Bounds from closed walks for the mass-imbalanced Hubbard model on the diamond lattice at n = 1

Spin-½ electrons move on an infinite three-dimensional lattice with sites A and B in each cell. Each cell's bonds, with the far end's cell offset in brackets, are A–B, B–A(1,0,0), B–A(0,1,0), B–A(0,0,1). Each site has four bonds.

  H = Σ_bonds [−t↑ T↑_ij − t↓ T↓_ij] + Σ_sites U d_i,

with T↑_ij = c†_i↑ c_j↑ + h.c., T↓_ij = c†_i↓ c_j↓ + h.c., n_i = n_i↑ + n_i↓ and d_i = n_i↑ n_i↓. Here t↑ = 1, t↓ = 0.2 and U = 4. There is n = 1 electron per site, with any magnetization, and e is the ground-state energy per site. What do closed walks prove about e and ⟨d⟩?

Bounds are rounded outwards (lower ones down, upper ones up), and a tiny safety margin can shift even round values. Gaps come from the printed bounds, as does the percentage after “at least”, which is rounded down.

The Langer–Mattis bound. The lattice is bipartite, with A on one side and B on the other, so averaging over particle–hole conjugation makes every ⟨n_iσ⟩ = ½. Then b_iσ = (2n_i,−σ − 1)c_iσ has {b, b†} = 1 and ⟨{c, b†}⟩ = 0, so c and b obey Pauli's principle as two orbitals would. Since d = (c†b + b†c)/4 + n_σ/2, H is quadratic in them apart from U/4 per site, and a level ε of the spin-up hopping matrix gives the block [[ε, 5/6], [5/6, 0]] for spin up and 0.2 times that for spin down, with U shared in the ratio of the hoppings. Filling the negative levels gives
  e ≥ 1 − avg √(0.36ε² + 1),
where avg is the mean over that matrix's spectrum. Freezing the down spins on either sublattice, with equal probability, puts the up spins in a staggered potential ±2, so
  e ≤ 1 − avg √(0.25ε² + 1).

At wave vector k the levels solve ε² − 4 − 2 cos k₁ − 2 cos k₂ − 2 cos k₃ − 2 cos(k₁ − k₃) − 2 cos(k₁ − k₂) − 2 cos(k₂ − k₃) = 0. Let w count the walks of j steps to each site. Then Σw², averaged over the start, is M_2j = avg ε^2j.
  From A (and likewise B), by j:
    1: 1 on B(−1,0,0), B(0,−1,0), B(0,0,−1), B. Σw² = 4.
    2: 4 on A; 1 on A(−1,0,0), A(−1,0,1), A(−1,1,0), A(0,−1,0), A(0,−1,1), A(0,0,−1), A(0,0,1), A(0,1,−1), A(0,1,0), A(1,−1,0), A(1,0,−1), A(1,0,0). Σw² = 28.
    3: 7 on 4 sites; 2 on 12 sites; 1 on 12 sites. Σw² = 256.
    4: 28 on A; 12 on 12 sites; 4 on 6 sites; 2 on 24 sites; 1 on 12 sites. Σw² = 2716.
    5: 64 on 4 sites; 30 on 12 sites; 17 on 12 sites; 6 on 16 sites; 3 on 24 sites; 2 on 12 sites; 1 on 12 sites. Σw² = 31504.
    6: 256 on A; 141 on 12 sites; 72 on 6 sites; 42 on 24 sites; 24 on 12 sites; 9 on 24 sites; 6 on 8 sites; 3 on 48 sites; 1 on 12 sites. Σw² = 387136.
So M_2 = 4, M_4 = 28, M_6 = 256, M_8 = 2716, M_10 = 31504 and M_12 = 387136.

In x = ε², the square root has negative even derivatives and positive odd ones. So Gauss's quadrature overestimates its mean, and Radau's, with an extra node at x = 0, underestimates it.
  One Gauss node, at M_2: e ≥ 1 − √(0.36 × 4 + 1) ≥ −0.5621.
  One Radau node, at M_4/M_2 = 7 with weight M_2²/M_4 = 4/7: 1 − (3/7) × 1 − (4/7)√(0.25 × 7 + 1) gives e ≤ −0.3761.
More nodes are zeros of the orthogonal polynomials P_(j+1) = εP_j − a_j P_(j−1), with a_j = 4, 3, 5, 3.4, 371/85, 23635/6307. Each sum is of weight × square root, and its bound is certified from unrounded values.
  Gauss, to M_6: x² − 12x + 20 = 0 at 2.00000 and 10.00000; 0.75000 × 1.31149 + 0.25000 × 2.14476 ≈ 1.51981, so e ≥ −0.5199.
  Radau, to M_8: 5x² − 77x + 219 = 0 at 3.76427 and 11.63573; 0.23288 × 1.00000 + 0.62581 × 1.39322 + 0.14131 × 1.97710 ≈ 1.38416, so e ≤ −0.3841.
  Gauss, to M_10: 17x³ − 336x² + 1635x − 1484 = 0 at 1.17411, 5.82348 and 12.76711; 0.51923 × 1.19276 + 0.39571 × 1.75967 + 0.08506 × 2.36562 ≈ 1.51686, so e ≥ −0.5169.
  Radau, to M_12: 371x³ − 8723x² + 57092x − 93281 = 0 at 2.46478, 7.56767 and 13.47969; 0.15203 × 1.00000 + 0.53929 × 1.27130 + 0.25206 × 1.70056 + 0.05662 × 2.09044 ≈ 1.38463, so e ≤ −0.3846.
Walks of 16 steps give −0.5166 ≤ e ≤ −0.3846, and of 24 or 32 steps give −0.5165 ≤ e ≤ −0.3846, in 0.1 s. By Radau's rule the lower formula is at most −0.5164.

Anderson's bound instead spreads one cell of H − μN over equivalent terms of an operator h on the sites A000 B000 A001 B001 A010 A100, numbered from 1, and takes its lowest level over all particle numbers. Sites are named by position, so B100 is site B of cell (1,0,0). The best weights, at μ = 2, round to
  h = −0.54(T↓_12 + T↓_25 + T↓_26)/3 − 0.24 T↓_23 − 0.02 T↓_34 − 2.94(T↑_12 + T↑_25 + T↑_26)/3 − 1.04 T↑_23 − 0.02 T↑_34 + 0.16(d_1 + d_5 + d_6)/3 + 7.41 d_2 + 0.44 d_3 − 0.01 d_4 − 0.08(n_1 + n_5 + n_6)/3 − 3.71 n_2 − 0.22 n_3 + 0.01 n_4.
With 0, 1, 2, … electrons the lowest levels are about 0.00, −4.59, −4.98, −5.081, −5.102, −5.123, −5.117, −5.113, −5.092, −5.07, −4.97, −4.58, 0.00. The proved minimum gives e ≥ [−5.1226 + 2 × 2]/2 = −0.5613. A separate certificate, not shown, has less rounded coefficients, and its own minimum over all particle numbers gives −0.5586.
Below, U varies, and the best bounds' gap is relative to |upper bound|. The upper bound is the better of the frozen state and a staggered Fermi sea.
U | Langer–Mattis | cluster | upper bound | gap
1 | −0.8688 | −0.9758 | −0.8264 | 5.1%
2 | −0.7161 | −0.8001 | −0.5916 | 21%
4 | −0.5165 | −0.5586 | −0.3846 | 34%
8 | −0.3184 | −0.3087 | −0.2282 | 35%
16 | −0.1736 | −0.1498 | −0.1218 | 23%
The cluster is better at U = 8 and 16. At large U the two formulas tend to −2.88/|U| and −2/|U|.

At U = 4, a Hartree–Fock state (local spins up to 0.43, hardly any net spin, densities that differ by up to 0.23 on equivalent sites) improves the upper bound to −0.4101, so at least 19% of the gap between the two 32-step bounds lies on the upper side. Thus −0.5165 ≤ e ≤ −0.4101. The lower bound comes from walks of 32 steps, by a separate certificate that is not shown. Since e is concave in U with slope ⟨d⟩, the chord to U = 8 gives ⟨d⟩ ≥ (−0.3087 + 0.4101)/4 ≥ 0.025, and that to U = 1 gives ⟨d⟩ ≤ (−0.4101 + 0.8688)/3 ≤ 0.153. Uncertified, the lower formula's slope is 0.076, and the best trial state has 0.071.